Error bounds on the occupation of π₄ in phospholide

Phospholide, C₄H₄P⁻, is the planar ring P–CH–CH–CH–CH, numbered 1 to 5 in that order. The ring atoms lie on a circle in the yz plane, with z pointing from its centre to P1 and numbers increasing from +z towards +y, and outside bonds are radial. Its bonds, and their symmetric copies, are P1–C2 = 1.77, C2–C3 = 1.41, C3–C4 = 1.41 and C–H = 1.09 Å. Ĥ is the Coulomb Hamiltonian of 6 π electrons (38 more are frozen) in 5 orbitals: π₁² π₂² π₃² of Hartree–Fock (RHF) in cc-pVDZ, and the 2 virtual π combinations closest to the STO-3G space. Its rounded integrals define a finite-basis problem, not the continuum one. Energies are in mEh, with totals counted from E(RHF) = −494.510 Eh. The Fock levels are π₁ −271 (26% each on C3 and C4), π₂ −97 (37% each on C2 and C5), π₃ −58 (55% on P1), π₄ 465 (32% on P1) and π₅ 565 (37% each on C3 and C4). Percentages are uncertified weights of orbitals on atoms and, below, of vectors in excitations i → a of the RHF determinant (only the largest are listed).

ψ is the lowest of 28 ¹A₁ states (in C₂v), and A is the occupation of π₄, the number of electrons in that orbital. Operators are projected on these states. Atomic orbitals are the valence STO-3G functions, projected on the active orbitals and Löwdin-orthogonalized. Enclose ⟨A⟩ in ψ from the means E, a and standard deviations σ, Δ of Ĥ, A in trial states φ: the normalized Møller–Plesset wavefunctions through a given order. A sharp floor under the second level may be used. Bounds are rounded outwards. Widths are taken from the printed bounds; other table entries, intermediate steps and diagnostics use unrounded values.

As an exception, ratios quoted in the text come from the printed numbers. Bounds on sin θ are rounded up, and the worst-case cos θ down.

The one-electron matrix of A has the rounded eigenvalues 0 (×4), 1. Filling the unrounded ones from either end with 3 pairs gives A₋ = 0 ≤ A ≤ A₊ = 2. The determinant is an eigenstate of A, with Δ = 0, and its σ² = 181² is 17% π₁ π₂ → π₄ π₅, 16% π₂² → π₄² and 14% π₂ π₃ → π₄ π₅. The second ¹A₁ level (72% π₃ → π₄), rounded down, is β = 252. A verified Cholesky factorization of Ĥ − β plus a rank-one term proves that only ψ lies below it (this step needs the whole matrix, and is not timed below).

Write ψ = φ cos θ + χ sin θ, with χ ⊥ φ. Any admixture of levels above β adds to the spread of φ's energy, so (Temple, Eckart) tan θ ≤ σ/(β − E), which for order 1 is 70.56/(252 + 33.9): at worst, sin θ = 0.2397 and cos θ = 0.9708. If B ⪰ 0 has mean b in φ, Cauchy–Schwarz gives ⟨B⟩ ≥ ⟨ψ|B|φ⟩²/b ≥ (b cos θ − Δ sin θ)²/b for a positive bracket (Weinhold). Here a = 0.022 and Δ = 0.1951. For B = A the bracket is 0.022×0.9708 − 0.1951×0.2397 = −0.025, which adds nothing to A₋. For B = 2 − A the bracket is 1.978×0.9708 − 0.1951×0.2397 = 1.873, so ⟨A⟩ ≤ 2 − 1.873²/1.978 ≈ 0.23.

The same steps for each trial state, with the milliseconds taken to find it, give:
φ | dimension | ms | E | σ | a | Δ | sin θ ≤ | lower | upper
RHF | 1 | <0.1 | 0.0 | 181 | 0.000 | 0 | 0.583 | A₋ | 0.68
order 1 | 16 | <0.1 | −33.9 | 70.6 | 0.022 | 0.195 | 0.240 | A₋ | 0.23
order 2 | 28 | 0.1 | −39.0 | 30.5 | 0.040 | 0.259 | 0.105 | A₋ | 0.12
order 3 | 28 | 0.1 | −39.9 | 13.4 | 0.049 | 0.285 | 0.0458 | 0.026 | 0.080
order 4 | 28 | 0.2 | −40.1 | 5.92 | 0.053 | 0.295 | 0.0203 | 0.041 | 0.066
order 6 | 28 | 0.2 | −40.1 | 1.22 | 0.0547 | 0.300 | 0.00420 | 0.0521 | 0.0573
order 8 | 28 | 0.3 | −40.1 | 0.285 | 0.0549 | 0.300 | 0.000977 | 0.0543 | 0.0555

The width at order 8 is 2.2% of 0.0549, the distance from RHF's 0 to the uncertified true 0.0549.

Diagonalization (uncertified) gives E₀ = −40.13 and ⟨A⟩ = 0.05493, and locates the slack. For some of the trial states, the table compares the bound on sin θ that an exact E₀ would allow with the true value, and then shows what the error χ is made of and how much it changes ⟨A⟩:
φ | E − E₀ | Eckart's √((E − E₀)/(β − E₀)) | true sin θ | χ | cosine of χ and (A − a)φ | linear term, sin 2θ ⟨χ, Aφ⟩ | ⟨A⟩ − a
order 1 | 6.2 | 0.15 | 0.089 | 92% doubles | 0.69 | 0.024 | 0.033
order 2 | 1.1 | 0.062 | 0.038 | 84% doubles | 0.66 | 0.013 | 0.015
order 3 | 0.20 | 0.027 | 0.016 | 75% doubles | 0.59 | 0.0055 | 0.0058
order 4 | 0.039 | 0.012 | 0.0074 | 65% doubles | 0.48 | 0.0021 | 0.0022
order 6 | 0.0019 | 0.0026 | 0.0018 | 53% doubles | 0.23 | 0.00025 | 0.00025

At order 2, the bound on sin θ is 2.8 times the truth: it allows for an error only 292 above E₀, while the root-mean-square excitation is 807.

With order 8's sin θ ≤ 0.000977, other observables are bounded too:
observable | range | RHF | a | Δ | lower | upper
C4–C5 π bond order, ½(u†v + v†u) summed over spin, for their atomic p_x orbitals u and v, averaged over its C₂v images | [−1, 1] | 0.6977 | 0.6672 | 0.325 | 0.6665 | 0.6679
spatial extent, Σr² over the 6 active electrons, about the centre of nuclear charge (in a₀²) | [57.63, 66.1] | 65.4882 | 65.3447 | 0.974 | 65.3428 | 65.3467